A one-particle bond with moving nuclei: (t, t, K⁻)

With rounded mass ratios and Coulomb forces alone, (t, t, K⁻) has masses 5.7, 5.7 and 1 and charges 1, 1 and −1. In the 3D continuum (ħ = 1),
H = 5p₁²/57 + 5p₂²/57 + p₃²/2 + 1/r₁₂ − 1/r₁₃ − 1/r₂₃.
E is the bottom of the spectrum at zero total momentum, with no exchange symmetry imposed.

Final and intermediate bounds are rounded outwards (lower ones down, upper ones up) unless uncertified, with their coefficients and those of P rounded in the safe direction. The gap comes from the printed bounds.

1. Trial states. Any state's mean energy bounds E from above. With R = r₁₂, take ψ² = Rⁿ exp(−r₁₃ − r₂₃ − (b − 1)R). Integrating out particle 3 leaves R the weight (3 + 3R + R²)Rⁿ⁺²e^(−bR), and a factor 1/r₁₃ replaces the bracket by 3 + 3R. Below, the integrals are in units of n!/bⁿ⁺¹. By parts, ψ = e^(−F) has ⟨pᵢ²⟩ = ⟨∇ᵢ²F⟩/2. With ⟨1/r₂₃⟩ = ⟨1/r₁₃⟩, that gives ⟨p₃²⟩ = ⟨1/r₁₃⟩ and ⟨p₁²⟩ = ⟨p₂²⟩ = ⟨2/r₁₃ + 2(b − 1)/R − n/R²⟩/4. The kinetic energy is T = (67/114)⟨1/r₁₃⟩ + (2(b − 1)⟨1/R⟩ − n⟨1/R²⟩)/22.8, and the net attraction is V = 2⟨1/r₁₃⟩ − ⟨1/R⟩. The best dilation gives −V²/(4T). A scan up to n = 24 suggests the last of these:
n = 0, b = 1: the norm is 6 + 18 + 24 = 48, and ⟨1/r₁₃⟩ ≈ (6 + 18)/48 ≈ 0.5 and ⟨1/R⟩ ≈ (3 + 6 + 6)/48 ≈ 0.3125.
So T ≤ 0.29386, V ≥ 0.6875 and E ≤ −0.6875²/(4·0.29386) ≤ −0.4021.
n = 1, b = 1.4: the norm is 18/1.4² + 72/1.4³ + 120/1.4⁴ ≈ 66.65973, and ⟨1/r₁₃⟩ ≈ (18/1.4² + 72/1.4³)/66.65973 ≈ 0.531396, ⟨1/R⟩ ≈ (6/1.4 + 18/1.4² + 24/1.4³)/66.65973 ≈ 0.333271 and ⟨1/R²⟩ ≈ (3 + 6/1.4 + 6/1.4²)/66.65973 ≈ 0.155220.
So T ≤ 0.31720, V ≥ 0.72952 and E ≤ −0.72952²/(4·0.31720) ≤ −0.4194.
n = 3, b = 2: the norm is 60/2² + 360/2³ + 840/2⁴ = 112.5, and ⟨1/r₁₃⟩ ≈ (60/2² + 360/2³)/112.5 ≈ 0.53333, ⟨1/R⟩ ≈ (12/2 + 60/2² + 120/2³)/112.5 ≈ 0.32 and ⟨1/R²⟩ ≈ (3 + 12/2 + 20/2²)/112.5 ≈ 0.12444.
So T ≤ 0.32515, V ≥ 0.74666 and E ≤ −0.74666²/(4·0.32515) ≤ −0.4286.

2. Fixed nuclei, from below. Dropping p₁² and p₂² can only lower E (Brattsev and Epstein). With r₁ and r₂ for r₁₃ and r₂₃, E is at least the least value of ε + 1/R, where ε is the lowest level of h = −∇²/2 − 1/r₁ − 1/r₂ with centres R apart. Put ξ = (r₁ + r₂)/R, η = (r₂ − r₁)/R, x = η² and ψ = (ξ + c)^σ·e^(−pξ)P(x), with σ = 2R/(2p) − 1. Then hψ/ψ + 2p²/R² = (GP/P − f)/(2r₁r₂), where y = 1/(ξ + c),
f = σ[2pc + σ + 1 − 2(p(c² − 1) + cσ)y + (σ − 1)(c² − 1)y²] and GP = (1 − x)(p²P − 2P′ − 4xP″) + 4xP′.
By Barta's inequality, P > 0 and GP ≥ P·max f prove that h is at least −2p²/R². P comes from the power series, and a polynomial is nonnegative on [0, 1] if its coefficients' running sums are.
R = 1.7, p = 1.31: σ = 3.4/2.62 − 1 ≈ 0.29771, and c = 0.9 gives f ≤ 1.089 − 0.011y + 0.040y² ≤ 1.095 for 0 < y ≤ 1/1.9. P = 1 + 0.3105x + 0.0283x² has GP − 1.095P = 0.0001 + 0.00015155x + 0.05072808x² − 0.04856563x³ ≥ 0. So R²ε ≥ −3.4322.
R = 3.1, p = 2.09: σ = 6.2/4.18 − 1 ≈ 0.48325, and c = 0.9 gives f ≤ 2.535 − 0.036y + 0.048y² ≤ 2.535 for 0 < y ≤ 1/1.9. P = 1 + 0.91x + 0.23x² has GP − 2.535P = 0.0131 + 0.000021x + 1.046642x² − 1.004663x³ ≥ 0. So R²ε ≥ −8.7362.
R = 7.5, p = 4.26: σ = 15/8.52 − 1 ≈ 0.76056, and c = 0.9 gives f ≤ 7.172 + 0.190y + 0.035y² ≤ 7.282 for 0 < y ≤ 1/1.9. P = 1 + 5.43x + 6.11x² + 3x³ + 0.85x⁴ has GP − 7.282P = 0.0056 + 0.112608x + 0.047348x² + 0.114964x³ + 15.99296x⁴ − 15.42546x⁵ ≥ 0. So R²ε ≥ −36.2952.

3. Between those distances. R²ε is concave, since in units of R the operator R²h is linear in R. So it lies above its chords, and for U = ε + 1/R:
R ≤ 0.73: the united atom gives R²ε ≥ −2R², and U ≥ −0.631.
0.73 to 1.7: R²ε ≥ 0.715 − 2.440R, so U ≥ 0.715/R² − 1.44/R ≥ −0.726, with the minimum at R ≈ 0.993.
1.7 to 3.1: R²ε ≥ 3.009 − 3.789R, so U ≥ 3.009/R² − 2.789/R ≥ −0.647, with the minimum at R ≈ 2.16.
3.1 to 7.5: R²ε ≥ 10.682 − 6.264R, so U ≥ 10.682/R² − 5.264/R ≥ −0.649, with the minimum at R ≈ 4.06.
R ≥ 7.5: ε rises with R (Lieb and Simon), so U ≥ −36.2952/7.5² ≥ −0.646.
So E ≥ −0.726.

Result: −0.726 ≤ E ≤ −0.4286. The gap is 69.4% of the trial state's total binding, 0.4286. The continuum starts with the atom of particles 1 and 3, at −(57/67)·1²/2 = −57/134. So the system is bound by at least 0.00322, which the states with n = 0 and n = 1 fail to prove. The exact fixed-nucleus curve, which guided each R and p, would give −0.603 as the lower bound (uncertified).